One- and two-photon Jaynes–Cummings model with a Kerr term: lowest level of a sector

A doublet (σz = ±1, σ₊ = σ₋† = |↑⟩⟨↓|) couples to an untruncated oscillator a. In units of a's quantum,
H = a†a + 0.1σz + 0.2a†²a² + 0.4(a²σ₊ + a†²σ₋) + 0.4(aσ₊ + a†σ₋).
Enclose the lowest energy E among the states that H connects to |1,↓⟩ (one quantum).

Bounds are rounded outwards (lower ones down, upper ones up). Gaps, misses and percentage errors come from the printed numbers.

a²σ₊ annihilates |1,↓⟩, and aσ₊ and a†²σ₋ alternately generate |1,↓⟩, |0,↑⟩, |2,↓⟩, |1,↑⟩, |3,↓⟩, …. In this chain d(n) = ⟨n|H|n⟩ and β(n) = ⟨n−1|H|n⟩², counting sites from 0.
|j+1,↓⟩: d(2j) = (j+1) − 0.1 + 0.2j(j+1) = 0.2j² + 1.2j + 0.9, β(2j) = 0.16j(j+1).
|j,↑⟩: d(2j+1) = 0.2j² + 0.8j + 0.1, β(2j+1) = 0.16(j+1).
Thus d = 0.9, 0.1, 2.3, 1.1, 4.1, 2.5, 6.3, 4.3, … and β = 0, 0.16, 0.32, 0.32, 0.96, 0.48, 1.92, 0.64, ….

For any weight q > 0, a link can lower the energy by at most qψ(n)² + (β/q)ψ(n−1)², by a completed square. So H ≥ diag R, with R(n) = d(n) − q(n) − β(n+1)/q(n+1) and q(0) = 0. The weights q(2j) = 0.8(j+1) and q(2j+1) = 0.2(j+1) give, for n ≥ 1,
R(2j) = 0.2j² + 1.2j + 0.9 − 0.8(j+1) − 0.8 = 0.2j² + 0.4j − 0.7,
R(2j+1) = 0.2j² + 0.8j + 0.1 − 0.2(j+1) − 0.2(j+1) = 0.2j² + 0.4j − 0.3.
So R = 0.1, −0.3, −0.1, 0.3, 0.9, … and E ≥ R(1) = −0.3.

Now keep sites 0 to 4 exact. For the tail, q(2j) = 1.25(j+1) and q(2j+1) = 0.5(j+1) give, for n ≥ 1,
R(2j) = 0.2j² + 1.2j + 0.9 − 1.25(j+1) − 0.32 = 0.2j² − 0.05j − 0.67,
R(2j+1) = 0.2j² + 0.8j + 0.1 − 0.5(j+1) − 0.128(j+1) = 0.2j² + 0.172j − 0.528.
Beyond site 4, R(n) ≥ R(5) = 0.616 ≥ x = −0.1928, so there the pivots of H − x, eliminated inwards by p(n) = d(n) − x − β(n+1)/p(n+1), are at least q(n). From q(5) = 1.5, rounding down:
p(4): 4.2928 − 0.48/1.5 → 3.9728
p(3): 1.2928 − 0.96/3.9728 → 1.0511
p(2): 2.4928 − 0.32/1.0511 → 2.1883
p(1): 0.2928 − 0.32/2.1883 → 0.1465
p(0): 1.0928 − 0.16/0.1465 → 0.0006
All are positive, so E ≥ −0.1928. The state ψ = (37, −100, 26, −14, 3) has Σψ² = 12250 and Σdψ² = 1232.1 + 1000 + 1554.8 + 215.6 + 36.9 = 4039.4, and the links subtract 2(3700√0.16 + 2600√0.32 + 364√0.32 + 42√0.96) ≥ 6395.6, so ⟨H⟩ ≤ (4039.4 − 6395.6)/12250 ≤ −0.1923.

The coupling lowers the level by S = d(1) − E ≈ 0.293. Each row is a separate certificate, whose pivots keep more digits than the worked ones.
last site kept | lower (pivots) | upper (chain cut there) | gap/S | time
1 | −0.52 (tail) | −0.06 | 1.6 | 3 ms
2 | −0.194 | −0.177 | 0.058 | 3 ms
3 | −0.1930 | −0.1896 | 0.012 | 3 ms
4 | −0.19267 | −0.19238 | 9.9e-4 | 3 ms
6 | −0.1925591 | −0.1925579 | 4.1e-6 | 3 ms
7 | −0.192558471 | −0.192558405 | 2.3e-7 | 4 ms
(tail): set by the least R further out.

The bound −0.3 misses by 37% of S, of which 61% is ⟨R⟩ − R(1) and 39% the dropped squares. Uncertified, ⟨a†a⟩ ≈ 0.238 and ⟨σz⟩ ≈ 0.669.

Second-order perturbation theory about site 1 gives 0.1 − 0.16/0.8 − 0.32/2.2 ≈ −0.245, which is too low by 18% of S.

With the couplings scaled by λ, new round weights, and the miss and S taken from each row's upper bound:
λ | bound from the least R | E | its miss/S
0.25 | 0.07150 | [0.07873, 0.07874] | 34%
0.5 | −0.0125 | [0.0183, 0.0184] | 38%
1.5 | −0.625 | [−0.497, −0.496] | 22%
2 | −1.180 | [−0.897, −0.896] | 29%
3 | −2.630 | [−2.095, −2.094] | 24%